Whole electrons as constraints: H₂NSeH as the N–Se bond stretches, (6e, 6o)

The model geometry is Cs, with these bond lengths in Å: N–Se 1.85; N–H1, N–H2 1.01; Se–H3 1.48. Angles: H1–N–Se 111°, H3–Se–N 96°. Dihedral: H1–N–Se–H3 118°. From there N–Se is set to r = 1.85, 3.7, 4.6 and 5.9 Å, the pieces moving rigidly. At each point H is the Coulomb Hamiltonian of 6 electrons in the 6 active orbitals of a ¹A′ CASSCF/cc-pVDZ solution, with 19 inner orbitals (14 a′, 5 a″) kept full. This finite model is defined by its integrals in double precision, and its lower bounds say nothing about the continuum.

The active orbitals are rotated to diagonalize their Löwdin population on one side of the bond, A (N, H1 and H2), assigned to A if that exceeds ½, and made natural within each side. At 5.9 Å, A has orbitals 1, 2, 3, 4 and 5 of these (Cs labels):
1 (a′): σ(N–H); N 2p 51%, H1/H2 1s 34%
2 (a″): σ(N–H); N 2p 59%, H1/H2 1s 40%
3 (a′): N 2p
4 (a′): σ*(N–H); H1/H2 1s 56%, N 2s 20%
5 (a″): σ*(N–H); H1/H2 1s 58%, N 2p 37%
6 (a′): Se 4p

E(r) is H's lowest singlet eigenvalue, in millihartree (mEh) from −2456.060 hartree, and the stretching energy is E(5.9 Å) − E(1.85 Å). Do the density-matrix lower bounds share out fractions of an electron, and what does it buy to forbid that?

Energy bounds are rounded outwards (lower ones down, upper ones up). The gaps and percentages that follow come from the printed numbers.

⟨H⟩ is linear in the one- and two-electron density matrices (the moments), so its minimum under conditions that every state obeys is a lower bound, here certified in interval arithmetic. The minimizing moments are called the optimum. With annihilators a, occupations n = a†a and their total N, ⟨B†B⟩ ≥ 0 for any linear combination B of monomials aa (D), a†a† (Q) or a†a (G). For aaa (T1) or a†aa (T2), the three-electron terms cancel in ⟨B†B + BB†⟩ ≥ 0. The moments are spin-invariant, and obey the sum rules ⟨X(N − 6)⟩ = ⟨XS_z⟩ = 0 for X = 1 or a†a.

A count K, meaning a sum of occupations with integer coefficients, has integer eigenvalues, so ⟨(K − j)(K − j − 1)⟩ ≥ 0 for every whole j. This cut is linear in the moments. It says that if ⟨K⟩ has the fractional part f, then K's variance is at least f(1 − f), where G only asks for 0.

Full CI gives a numerically exact trial state Ψ, and a stretching energy of 79.627 mEh. Each lower bound below is followed by its gap to the trial energy, as a share of that. N_A counts the active electrons on A, and is listed by its mean and variance (rounded and uncertified).
r | E ≤ | N_A in Ψ | E ≥ by DQG | its N_A | E ≥ by DQG+T1+T2 | its N_A
1.85 Å | −0.005 | 5.016, 0.397 | −3.90 (4.9%) | 5.016, 0.389 | −0.206 (0.25%) | 5.016, 0.397
3.7 Å | 77.336 | 4.998, 0.006 | 71.66 (7.1%) | 4.998, 0.006 | 77.259 (0.097%) | 4.998, 0.006
4.6 Å | 79.149 | 5.000, 0.000 | 73.53 (7.1%) | 5.000, 0.000 | 79.085 (0.080%) | 5.000, 0.000
5.9 Å | 79.622 | 5.000, 0.000 | 74.02 (7.0%) | 5.000, 0.000 | 79.562 (0.075%) | 5.000, 0.000
At 5.9 Å neither optimum clearly breaks the cut for N_A, but other counts can still be too sharp.

At 5.9 Å, Ψ has the leading weights |221001⟩ 0.977, |111111⟩ 0.0085, |201021⟩ 0.0049, |021201⟩ 0.0049 (digits are occupations), and the mean occupations 1.98, 1.98, 1.00, 0.02, 0.02, 1.00. The DQG optimum has 1.97, 1.98, 1.00, 0.03, 0.02, 1.00. A search over coefficients 0 and ±1 now adds, at first one at a time, cuts that are violated by over 0.001 (n with no arrow counts both spins). Each line describes the optimum under the cuts above it, only the first few are shown, and a sum marked ≈ was taken before rounding. From DQG, each line's cut is the best of up to six tried.

From DQG, where E ≥ 74.02:
K = n₁ + n₂↓ + n₄ + n₆ − n₃ has the mean 2.9877 and the variance 0.0073, below 0.9877×0.0123 = 0.0121 (in Ψ, 2.9906 and 0.0129). Imposing ⟨(K − 2)(K − 3)⟩ ≥ 0 gives E ≥ 74.07, with 0.9% of the gap closed.
K = n₁↑ + n₂↑ + n₃↓ + n₆↓ − n₂↓ − n₃↑ − n₆↑ has the mean 0.9871 and the variance 0.0106, below 0.9871×0.0129 = 0.0127 (in Ψ, 0.9892 and 0.0269). Imposing ⟨K(K − 1)⟩ ≥ 0 gives E ≥ 74.12, with 1.8% of the gap closed so far.
K = n₁↑ + n₂↑ + n₄↓ + n₅↓ + n₆↑ − n₁↓ − n₂↓ − n₄↑ − n₅↑ has the mean 0.5000 and the variance 0.2478, below 0.5000×0.5000 = 0.2500 (in Ψ, 0.5000 and 0.2656). Imposing ⟨K(K − 1)⟩ ≥ 0 gains next to nothing.

At 3.7 Å, the orbitals are 1 [σ(N–H), a′], 2 [σ(N–H), a″], 3 [N 2p, a′], 4 [σ*(N–H), a′], 5 [σ*(N–H), a″] and 6 [Se 4p, a′], with the first 5 on A. Ψ has the leading weights |221001⟩ 0.971, |111111⟩ 0.0085, |201021⟩ 0.0049, |021201⟩ 0.0049, and the mean occupations 1.98, 1.98, 1.00, 0.02, 0.02, 1.00. The DQG optimum has 1.97, 1.98, 1.00, 0.03, 0.02, 1.00.

From DQG, where E ≥ 71.66:
K = n₁↑ + n₃↑ + n₆↑ − n₃↓ − n₆↓ has the mean 0.9868 and the variance 0.0114, below 0.9868×0.0132 = 0.0130 (in Ψ, 0.9890 and 0.0163). Imposing ⟨K(K − 1)⟩ ≥ 0 gives E ≥ 71.73, with 1.2% of the gap closed.
K = n₁ + n₂↑ + n₄ has the mean 2.9872 and the variance 0.0108, below 0.9872×0.0128 = 0.0126 (in Ψ, 2.9902 and 0.0133). Imposing ⟨(K − 2)(K − 3)⟩ ≥ 0 gives E ≥ 71.76, with 1.8% of the gap closed so far.

The lower bounds after up to 15 such cuts each (at most 12 a round), with the share of each gap that the cut for N_A alone closes, and that all of them close (– if the search found none violated by over 0.001 at the start, or there was no gap):
r | DQG and cuts | N_A alone | all cuts | DQG+T1+T2 and cuts | N_A alone | all cuts
1.85 Å | −3.83 (4.8%) | – | 1.8% | −0.206 (0.25%) | – | –
3.7 Å | 71.76 (7.0%) | – | 1.8% | 77.259 (0.097%) | – | –
4.6 Å | 73.66 (6.9%) | – | 2.3% | 79.085 (0.080%) | – | –
5.9 Å | 74.15 (6.9%) | – | 2.3% | 79.562 (0.075%) | – | –

At 5.9 Å, DQG with cuts (7.2 s, the whole search included) is still looser than DQG+T1+T2 without (1.4 s). In this orbital space the stretching energy is at least 74.02 − (−0.005) = 74.025 mEh by DQG, and at least 79.562 − (−0.005) = 79.567 by DQG+T1+T2.